The first electron miniband of a nonpolar ZnO/MgZnO superlattice with three layers in 4.3 nm

At zero in-plane momentum, an electron's envelope u(z) has H = −(d/dz) p (d/dz) + V, with p = (38.1/m) meV nm² for a relative mass m. These model layers repeat without end:

layer | material | d (nm) | V (meV) | m
1 | Mg0.3Zn0.7O | 0.5 | 420 | 0.3
2 | ZnO | 3 | 0 | 0.24
3 | Mg0.1Zn0.9O | 0.8 | 140 | 0.26

Enclose miniband 1 for all Bloch vectors, in meV.

All bounds are rounded outwards (lower ones down, upper ones up). Widths, gaps and percentages come from the printed bounds.

A free (Neumann) cut lets u jump, so it can only lower the levels. A hard (Dirichlet) one forces u = 0, and can only raise them. Neither leaves any dependence on the Bloch vector. Cutting all three interfaces leaves boxes with levels V + p(jπ/d)², from j = 0 if free and j = 1 if hard. Here p ≈ 127.0, 158.8, 146.54 and pπ²/d² ≈ 5014, 174.1, 2260. Rounded outwards, the free levels start 0, 140 and the hard ones 175, 697.

Each level is certified by a count. A layer's solution with end values u and w gives ⟨H − E⟩ = a(u² + w²) − 2buw, where q = √(|E − V|/p), a = pq cot qd and b = pq/sin qd (hyperbolic if E < V). Adding these forms gives an exact Schur complement, a cyclic matrix in which neighbouring interfaces couple by −b (the last by +b if u is antiperiodic). So the levels below E number Σ ⌊qd/π⌋, over layers with E > V, plus that matrix's negative pivots (Wittrick–Williams).

By Floquet theory the bottom of miniband 1 is the first periodic level. At E = 51.5, with p and q unrounded in the later columns:

layer | E − V | q | qd | a | b
1 | −368.5 | 1.7034 | 0.852 | 312.64 | 225.71
2 | 51.5 | 0.5696 | 1.709 | −12.55 | 91.29
3 | −88.5 | 0.7771 | 0.622 | 206.19 | 171.88

From the interface before layer 1, the diagonal is 518.83, 300.09, 193.64 and the corner entry −171.88. These rounded entries have pivots 519, 202, 0.11, of the same signs as the exact ones, so the count is 0 + 0 = 0 and the bottom is above 51.5.

The top of miniband 1 is the first antiperiodic level. At E = 87.9:

layer | E − V | q | qd | a | b
1 | −332.1 | 1.6171 | 0.809 | 307.08 | 228.30
2 | 87.9 | 0.7441 | 2.232 | −91.97 | 149.71
3 | −52.1 | 0.5963 | 0.477 | 196.86 | 176.41

From the interface before layer 1, the diagonal is 503.94, 215.11, 104.89 and the corner entry 176.41. These rounded entries have pivots 504, 112, −0.48, of the same signs as the exact ones, so the count is 0 + 1 = 1 and the top is below 87.9.

Bisecting on the same count gives the levels for each choice of cut:

cut at | bottom ≥ | top ≤ | excess over the last row's width | time
every interface | 0 | 175 | 382% | –
middle of layer 1 only | 48.8 | 90.2 | 14% | 42 ms on average
middle of layer 2 only | 50 | 200 | 313% | –
middle of layer 3 only | 42.4 | 95.6 | 46% | –
no cut | 51.52 | 87.84 | – | 23 ms

The free cut in layer 1 loses about 2.7 at the bottom. Adding γu² just after it and subtracting γu² just before it changes nothing in the uncut crystal, but makes the bound 50.85 at γ = 24, 51.51 at γ = 48 and 48.04 at γ = 95 meV nm. These γ are chosen from the uncut crystal's edge state, as about half, once and twice its p(du/dz)/u ≈ 47.5 there.

With no cut, the bottom is also at most 51.53 and the top at least 87.83, so the width lies in [36.30, 36.32]. Miniband 2 starts in [204.50, 204.51], so the gap above lies in [116.66, 116.68].